Nine spin-½ electrons on Haldane's sphere at 2l = 9 with V₀, V₁, V₂ and V₃ repulsion, total spin 3/2

N = 9 spin-½ electrons share the 10 orbitals of one Landau level on a sphere, a finite shell with l = 9/2. That is one flux quantum above the value 2l = N − 1 of the ferromagnetic ν = 1 state. With n_m the number of pairs of angular momentum 2l − m (spin triplets for odd m, singlets otherwise), and Haldane's pseudopotentials V_m as coefficients,
H = n₀ + 0.6 n₁ + 0.4 n₂ + 0.2 n₃.
Bound the lowest energy E with total spin S = 3/2.

After allowing for any numerical error, bounds are rounded outwards (lower ones down, upper ones up), and the certificate's constant down. Gaps come from the printed numbers.

The 10 numbers n_m ≥ 0 sum to 36, of which S(S + 1)/2 + 3N(N − 2)/8 = 51/2 are triplets. Spread evenly over the pair states they give 12.026, the mean energy of all 19,800 states with S = S_z = 3/2. The best S = 3/2 vector in 1,519 occupation states (0.1 s) gives E ≤ 9.799. Gaps to the upper bound are given as shares of the 2.227 gained below that mean.

Minimizing ⟨H⟩ over mean n_m, under conditions that every state obeys, bounds E from below. The rank-k density multipole has the square G_k = 9 + 2 Σ R_k(m) n_m ≥ 0, where the 6j symbol in R_k(m) = 10(−1)^m{9/2 9/2 9−m; 9/2 9/2 k} makes it a polynomial in x = (9 − m)(10 − m)/49.5 − 1: R₁ = x, R₂ = (99 x² + 2 x − 33)/64. The spin density gives G′_k = 27 + 2 (Σ_triplet − 3 Σ_singlet) R_k n_m ≥ 0.
With G₁ alone, the minimum 7.410 has n₁ = 5.775, n₃ = 19.725 and n₄ = 10.5, where R₁ ≈ 0.455, −0.152, −0.394 and G₁ = 0.
With G₁ and G₂ alone, the minimum 8.705 has n₁ ≈ 14.51, n₄ = 10.5, n₅ ≈ 9.98 and n₉ ≈ 1.01, where R₂ ≈ −0.182, −0.288, 0.015, 1.000 and G₁ = G₂ = 0.
With G₁, …, G₄ alone, the minimum 8.887 has n₁ ≈ 13.64, n₃ ≈ 3.51, n₄ = 10.5, n₅ ≈ 5.73 and n₉ ≈ 2.62, where R₄ ≈ −0.434, 0.382, −0.020, −0.408, 1.000 and G₁ = G₂ = G₄ = 0.
With G₁, …, G₅ alone, the minimum 9.257 has n₀ ≈ 3.71, n₁ ≈ 6.66, n₂ ≈ 0.299, n₃ ≈ 7.17, n₄ ≈ 6.49 and n₅ ≈ 11.67, where R₅ ≈ 0.042, −0.238, 0.438, −0.121, −0.395, 0.020 and G₁ = G₂ = G₄ = G₅ = 0.
Each row gives the bound, and the multipole that its minimum violates most (relative to its constant term), both from unrounded n_m.
conditions | E ≥ | gap | worst multipole | time
G_k, k ≤ 1 | 7.410 | 107% | G₂ = −18 | <1 ms
G_k, k ≤ 2 | 8.705 | 49% | G₄ = −10 | <1 ms
G_k, k ≤ 3 | 8.705 | 49% | G₄ = −10 | <1 ms
G_k, k ≤ 4 | 8.887 | 41% | G₅ = −12 | <1 ms
G_k, k ≤ 5 | 9.257 | 24% | G′₇ = −0.73 | <1 ms
all G_k, G′_k | 9.257 | 24% | all ≥ 0 | 3 ms

A rounded certificate for the full linear program subtracts
0.318 G₁ + 0.102 G₂ + 0.022 G₄ + 0.055 G₅ + 0.001 G′₇ + 0.036 (triplets − 51/2)
from H, leaving the constant −3.58200 and pair energies ≥ 0.35623. So E ≥ 36·0.35623 − 3.58200 ≥ 9.242. The best trial state's excess of 0.557 over that sits, by unrounded values, in G₅ (27%), n₈ (21%), G₂ (13%), n₆ (10%), G₁ (9%) and G₄ (8%), with the other 12% in smaller terms. The unrounded certificate, which isn't printed, proves the stronger 9.257.

For cubic O, O†O + OO† has no three-body part, so it constrains the n_m too. Its positivity for O = a†a†a† (T1: 22 blocks up to 3×3, 40 ms) gives 9.359 (gap 20%). Adding O = a†a†a (T2: 27 blocks up to 10×10, 70 ms) gives 9.662 (gap 6.2%). In all, 9.662 ≤ E ≤ 9.799, with the lower bound from the run with T2, whose own certificate isn't printed.

The mean n_m at each optimum, and the structure factor from all the unrounded n_m (uncertified):
m | x | spread evenly | linear program | + T1, T2 | best trial
0 | 0.82 | 3.63 | 3.08 | 0.22 | 0.11
1 | 0.45 | 9.63 | 7.66 | 11.97 | 12.07
2 | 0.13 | 2.86 | 0.58 | 2.21 | 2.59
3 | −0.15 | 7.37 | 6.74 | 6.91 | 7.07
4 | −0.39 | 2.10 | 6.84 | 4.67 | 3.90
5 | −0.60 | 5.10 | 10.21 | 4.05 | 3.93
6 | −0.76 | 1.34 | 0 | 2.28 | 2.67
7 | −0.88 | 2.83 | 0.88 | 2.24 | 2.04
8 | −0.96 | 0.57 | 0 | 1.12 | 1.24
9 | −1.00 | 0.57 | 0 | 0.33 | 0.38
G_k/9 for k = 1, …, 9, linear program: 0, 0, 2.15, 0, 0, 1.22, 0.72, 0.21, 0.66.
+ T1, T2: 0.00, 0.07, 0.31, 0.20, 0.21, 0.50, 0.84, 0.84, 0.92.
Best trial: 0.02, 0.08, 0.18, 0.23, 0.31, 0.50, 0.72, 0.86, 0.98.

The same conditions, spin by spin:
S | E ≥ | E ≤
1/2 | 9.644 | 9.746
3/2 | 9.662 | 9.799
5/2 | 9.692 | 9.893
7/2 | 9.742 | 10.054
9/2 | 9.874 | 10.241
The ground state must have S ≤ 7/2. A Zeeman term −B S_z forces S = 9/2 when B > 0.499, and can't when 0 ≤ B < 0.032.